He⁺ in a 120° wedge of a ball with a Robin wall: Temple and Lehmann bounds

In atomic units, H = −½∇² − 2/r acts in the 3D continuum region r < 5, 0 < φ < 2π/3, with ∂ψ/∂r = −½ψ at r = 5 and ψ = 0 on the flat part of the boundary. The wave function is regular at r = 0. Enclose E, the lowest level with the angular factor (sin θ)^(3/2) sin(3φ/2). Levels are counted within that sector.

Bounds, including intermediate ones, are rounded outwards (lower ones down, upper ones up). Gaps and percentages come from the printed numbers.

If E < ρ ≤ E₂, the second level, then (H − E)(H − ρ) ≥ 0. That gives Temple's E ≥ ⟨H⟩ − variance/(ρ − ⟨H⟩) whenever ⟨H⟩ < ρ. A polynomial with one node whose local energy Hψ/ψ is proved to exceed 0.162 shows that E₂ does too. Rounding down, take ρ = 0.16.

The angular factor is an eigenfunction of the angular Laplacian with eigenvalue −15/4. Put r = 5x and write the radial function as r^(3/2) f(x). On 0 < x < 1,
  Hf = [−x f″ − 5f′ − 20f]/(50x).
The measure is x⁵ dx, and f needs f′(1) = −4f(1). The first three basis functions are
  f₁ = 5 − 4x,  Hf₁ = −(8/5)/x + 8/5
  f₂ = 6x − 5x²,  Hf₂ = −(3/5)/x − 6/5 + 2x
  f₃ = 7x² − 6x³,  Hf₃ = −42/25 − (7/25)x + (12/5)x²
i, j | ⟨fᵢ, fⱼ⟩ | ⟨fᵢ, Hfⱼ⟩ | ⟨Hfᵢ, Hfⱼ⟩
1, 1 | 19/42 | −4/35 | 16/375
1, 2 | 193/504 | −3/35 | 94/2625
2, 2 | 1/3 | −11/180 | 113/3500
1, 3 | 119/360 | −1/15 | 416/13125
2, 3 | 97/330 | −2/45 | 1639/52500
3, 3 | 29/110 | −1429/49500 | 499/15000

Alone, f₁ has ⟨H⟩ = −24/95 ≈ −0.25263 and variance 0.03049. Subtracting 0.03049/0.4126 ≈ 0.07390 gives E ≥ −0.3266.
The 2×2 secular equation 26375ε² + 600ε − 2304 = 0 has roots −0.30715 and 0.28441 (rounded up), so E ≤ −0.30715. Lehmann's vector, which maximizes the Temple bound, is near
  f = 2f₁ − f₂ = 10 − 14x + 5x²,
  Hf = −(13/5)/x + 22/5 − 2x,
with ⟨H⟩ = −221/770 ≈ −0.28701 and variance 0.01534. Subtracting 0.01534/0.4470 ≈ 0.03432 gives E ≥ −0.3214.
The 3×3 secular equation 288125ε³ − 344125ε² − 73700ε + 20768 = 0 has roots −0.31860, 0.16825 and 1.3448 (rounded up), so E ≤ −0.31860. Lehmann's vector is near
  f = f₁ + 3f₂ − 2f₃ = 5 + 14x − 29x² + 12x³,
  Hf = −(17/5)/x + 34/25 + (164/25)x − (24/5)x²,
with ⟨H⟩ ≈ −0.25270 and variance 0.02808. Subtracting 0.02808/0.4127 ≈ 0.06804 gives E ≥ −0.3208.

More polynomials close the gap, which is given relative to Δ = E₂ − E ≈ 0.482:
functions | Ritz upper | Temple with Ritz's vector | Lehmann lower | gap/Δ | seconds
1 | −0.252 | −0.327 | −0.327 | 0.16 | 0.001
2 | −0.307 | −0.343 | −0.322 | 0.031 | 0.002
3 | −0.3186 | −0.3274 | −0.3207 | 0.0044 | 0.003
4 | −0.31991 | −0.32090 | −0.32064 | 0.0015 | 0.004
6 | −0.3199999 | −0.3200024 | −0.3200020 | 4.4e-6 | 0.007
8 | −0.3199999999 | −0.3200000014 | −0.3200000011 | 2.5e-9 | 0.01

At ρ = 0.16, raising the lower bound from −0.3207 to −0.3200000011 closes 33% of the 3-function gap.

Local-energy bounds on the same level as the outer wall moves:
outer wall's r | lower | upper
3.5 | −0.28693 | −0.28692
4.5 | −0.31569 | −0.31568
5 | −0.32001 | −0.31999
6.5 | −0.32195 | −0.32194